Certified bond orders and charges of sesquifulvalene in the Hubbard model

The molecule is C₁₂H₁₀, with the SMILES C1=CC=CC(=C2C=CC=C2)C=C1. Its 12 carbons, numbered in that order, have one π orbital each, and the 13 bonds are 1–2–…–10, 11–12, 1–12, 5–11 and 6–10. The Hamiltonian is H = −Σ tᵢⱼhᵢⱼ + U Σ nᵢ↑nᵢ↓, where hᵢⱼ = Σσ (c†ᵢσ cⱼσ + h.c.) hops along a bond. The hopping tᵢⱼ is 1.1 on 1–2, 3–4, 5–6, 7–8, 9–10 and 11–12, and 0.9 on the other bonds, with U = 1.

Consider the lowest state of this finite lattice model with 12 π electrons and total spin S = Sᶻ = 0, or the equal mixture if there are several. We bound its expectation values of 12 local operators X, such as h₇₈, n₆, n₅↑n₅↓ and S₇·S₈. A bond's order is ⟨hᵢⱼ⟩/2.

Bounds are rounded outwards (lower ones down, upper ones up). Ratios and percentages come from the printed numbers.

The Hückel levels are −2.251, −1.878, −1.336, −1.283, −0.738, −0.519, 0.434, 0.573, 1.428, 1.638, 1.810 and 2.122, so 12 free electrons close a shell below a gap of 0.953. Atom by atom, the frontier orbitals are (0.28, 0.28, −0.18, −0.31, 0.04, 0.53, 0.13, −0.37, −0.37, 0.13, −0.31, −0.18) at −0.519 and (0.24, 0.24, −0.41, −0.03, 0.52, −0.15, −0.28, 0.23, 0.23, −0.28, −0.03, −0.41) at 0.434. A Lanczos vector of spin 0 over 853,776 determinants shows that the lowest singlet has ⟨H⟩ ≤ −13.1838, against −12.9834 for the best determinant found, a correlation energy of 0.2004. So that singlet's ⟨X⟩ lies between the least and greatest values over all moments that obey its ceiling on ⟨H⟩, make ⟨A†B⟩ a positive semidefinite matrix, and have ⟨A†Z⟩ = 0 for Z = Σnᵢ − 12 and the total Sᶻ and S⁺. They are also invariant under spin rotations and the four permutations of the atoms that preserve H. A and B run over 1, cᵢσ, nᵢ, nᵢ↑nᵢ↓, cᵢ↑cᵢ↓ and the spins Sᵢ and the families below, together with adjoints, spin-rotated images and i ↔ j.

level | added | moments | ⟨H⟩ ≥ | room under the ceiling | room/correlation energy | seconds for all X
1 | nᵢ↓cᵢ↑ on the 12 atoms | 304 | −13.3398 | 0.1560 | 78% | 3.9
2 | Sᶻᵢcⱼ↑ + S⁻ᵢcⱼ↓ on the 13 bonds | 625 | −13.2565 | 0.0727 | 36% | 15
3 | Sᶻᵢcₖ↑ + S⁻ᵢcₖ↓ on the 16 pairs i, k two bonds apart; c†ᵢσ cⱼσ′ and cᵢσ cⱼσ′ on the 13 bonds | 1590 | −13.2163 | 0.0325 | 16% | 110
4 | stationarity conditions, ⟨[H, A†B]⟩ = 0, true of any eigenstate, for A and B of the form cᵢ↑ or nᵢ↓cᵢ↑ | 1656 | −13.2161 | 0.0323 | 16% | 130

Each end of each interval on ⟨X⟩ has its own verified certificate.

X | free electrons | level 1 | level 2 | level 3 | level 4 | symmetry-averaged trial state
h₁₂ | 1.551 | [1.06, 1.83] | [1.25, 1.75] | [1.370, 1.693] | [1.469, 1.604] | 1.555
h₁,₁₂ | 0.993 | [0.57, 1.34] | [0.69, 1.22] | [0.778, 1.123] | [0.882, 1.011] | 0.947
h₃₄ | 1.559 | [1.21, 1.77] | [1.35, 1.71] | [1.430, 1.667] | [1.500, 1.602] | 1.565
h₆₇ | 0.958 | [0.57, 1.19] | [0.68, 1.10] | [0.756, 1.037] | [0.845, 0.950] | 0.904
h₇₈ | 1.562 | [1.19, 1.79] | [1.34, 1.74] | [1.431, 1.685] | [1.511, 1.611] | 1.572
h₇₈ − h₆₇ | 0.604 | [0.07, 1.16] | [0.28, 1.02] | [0.421, 0.905] | [0.579, 0.754] | 0.668
n₅ | 0.853 | [0.60, 1.22] | [0.69, 1.11] | [0.753, 1.029] | [0.859, 0.924] | 0.886
n₆ | 1.152 | [0.78, 1.40] | [0.89, 1.31] | [0.971, 1.249] | [1.071, 1.147] | 1.116
n₅↑n₅↓ | 0.182 | [0.03, 0.36] | [0.07, 0.29] | [0.105, 0.242] | [0.138, 0.202] | 0.171
n₆↑n₆↓ | 0.332 | [0.06, 0.48] | [0.14, 0.41] | [0.194, 0.371] | [0.235, 0.318] | 0.286
S₆·S₇ | −0.086 | [−0.56, 0.56] | [−0.195, −0.021] | [−0.138, −0.049] | [−0.129, −0.057] | −0.089
S₇·S₈ | −0.229 | [−0.55, 0.55] | [−0.383, −0.195] | [−0.349, −0.226] | [−0.322, −0.258] | −0.285

Level 1 proves that bond 7–8 has a higher order than 6–7. Level 4 proves that the interaction lowers ⟨S₇·S₈⟩, that atom 6 has a negative π charge and that atom 5 has a positive π charge. No level proves that the interaction lowers ⟨n₅↑n₅↓⟩, as in the trial state. Subtracting level 4's intervals of h₇₈ and h₆₇ would give [0.561, 0.766], 1.17 times as wide as bounding the difference itself. Stationarity narrows the intervals by 19% for S₆·S₇ up to 76% for n₅.

A worse trial state raises the ceiling. At level 3 the interval for h₆₇ then grows like this:

ceiling raised by | room | interval | width/√room
0 | 0.0325 | [0.756, 1.037] | 1.6
0.03 | 0.0625 | [0.696, 1.084] | 1.6
0.1 | 0.1325 | [0.593, 1.155] | 1.5
0.5 | 0.5325 | [0.238, 1.330] | 1.5

From the first row to the third, the width goes as the room to the power 0.49, near the ½ expected if the least energy at fixed ⟨X⟩ is quadratic in ⟨X⟩.